10 + 4 unequal charges on the sphere S⁵ with the logarithmic repulsion −ln r

14 classical particles lie on the unit sphere in ℝ⁶: 10 of kind A with charge q = 1 and 4 of kind B with charge q = 2. A pair at chord distance r has the energy qq′ times −ln r. Enclose the lowest total energy E₀.

Bounds are rounded outwards (lower ones down, upper ones up). Unless stated otherwise, gaps come from the printed bounds.

With t = x·y = 1 − r²/2, two unit charges have f(t) = −½ ln(2 − 2t). The zonal polynomials of S⁵ are P₁ = t, P₂ = (6t² − 1)/5, P₃ = (8t³ − 3t)/5, P₄ = (80t⁴ − 48t² + 3)/35, … By the addition theorem, Σ_ij z_i z_j P_k(t_ij) ≥ 0 for any weights z.

First take z = q. Then any h = Σ c_k P_k ≤ f with c₁, c₂, … ≥ 0 gives E₀ ≥ [324c₀ − 26h(1)]/2, as Σq = 18 and Σq² = 26. That is the Delsarte–Yudin problem for M = 162/13 ≈ 12.462 equal particles. If their low multipoles vanished, a particle's partners would have Σ t^j = M⟨t^j⟩ − 1, with the uniform average ⟨t^j⟩, that is −1, 1.0769, −1, −0.2212, … The best h of degree m touches f at the nodes t of their Gauss or Radau rule, with weights w, and proves 13 Σ w f. The table uses the unrounded t and w.
m | t (w) | f(t) | lower bound
1 | −0.087 (11.46) | −0.3884 | −57.88
2 | −1 (1.08), 0.007 (10.39) | −0.6931, −0.3429 | −55.991
3 | −0.931 (1.24), 0.015 (10.22) | −0.6755, −0.3389 | −55.932

A single h touches f at the same t for all pairs, whatever their charges. Instead give pairs of the kinds a and b their own h_ab = c_ab + Σ G_k[a, b] P_k ≤ f. If the matrices G_k are positive semidefinite, each multipole term T_k = ½ Σ_ij q_i q_j G_k[a_i, a_j] P_k(t_ij) is nonnegative, and E is a constant plus Σ_pairs qq′(f − h_ab) + Σ T_k. A certificate of degree 3, checked in interval arithmetic, is
h_AA = −0.30459 + 0.5462 P₁ + 0.2145 P₂ + 0.0661 P₃
h_AB = −0.31375 + 0.516 P₁ + 0.1645 P₂ + 0.0279 P₃
h_BB = −0.3225 + 0.4876 P₁ + 0.1262 P₂ + 0.0118 P₃
The G_k pass an exact positivity test, with determinants 7.1×10⁻⁵, 9.7×10⁻⁶, 1.6×10⁻⁶. The constant is qq′c_ab for each pair, less ½q² Σ_k G_k[a, a] for each particle:
E₀ ≥ 45 × (−0.30459) + 80 × (−0.31375) + 24 × (−0.3225) − 5 × 0.8268 − 8 × 0.6256 = −55.68535.

Semidefinite programs give the best certificates. The middle columns are the dual optimum's nearest shell with at least 0.05 partners, as t (partners), and are uncertified.
degree | A around A | A around B | B around B | lower bound | seconds
1 | −0.031 (9) | −0.096 (10) | −0.164 (3) | −57.81 | 0.07
2 | 0.109 (7.97) | −0.011 (9.01) | −0.142 (3) | −55.885 | 0.1
3 | 0.177 (6.79) | −0.007 (8.93) | −0.134 (3) | −55.6785 | 0.2
4 | 0.176 (6.77) | −0.006 (8.97) | −0.135 (2.97) | −55.6779 | 0.2
7 | 0.176 (6.77) | −0.006 (8.97) | −0.135 (2.97) | −55.6779 | 0.3
14 | 0.176 (6.77) | −0.006 (8.97) | −0.135 (2.97) | −55.6779 | 0.5

The best of 800 numerical descents has its nearest pairs in these ranges (up to four in a row).
pairs | t (partners) | energy of all such pairs
A around A | 0.32 (1.6), 0.17 to 0.12 (1.8), 0.05 (3.2), −0.36 (0.8) | −15.80972
A around B | 0.1 (1), 0.01 to −0.04 (8.5), −0.99 (0.5) | −29.21830
B around B | −0.09 to −0.11 (2.5), −0.96 (0.5) | −10.56326
So −55.6779 ≤ E₀ ≤ −55.5912. Relative to the correlation energy (the 12.13 saved over random positions), the gap is 2.8% with a single h of degree 3, and with matrices 18% at degree 1, 2.4% at 2, 0.72% at 3, 0.71% at 4, 0.71% at 7 and 0.71% at 14.

From unrounded values, the last gap comes from f − h on AA pairs (44%), T₂ (23%), T₄ (14%), f − h on AB pairs (9%) and other terms, each no larger (10% in all). In the degree-14 certificate, the top eigenvectors of G₁, G₂, …, times the charges, weight a B 1.89, 1.54, 0.83 times as much as an A, against the charge ratio 2.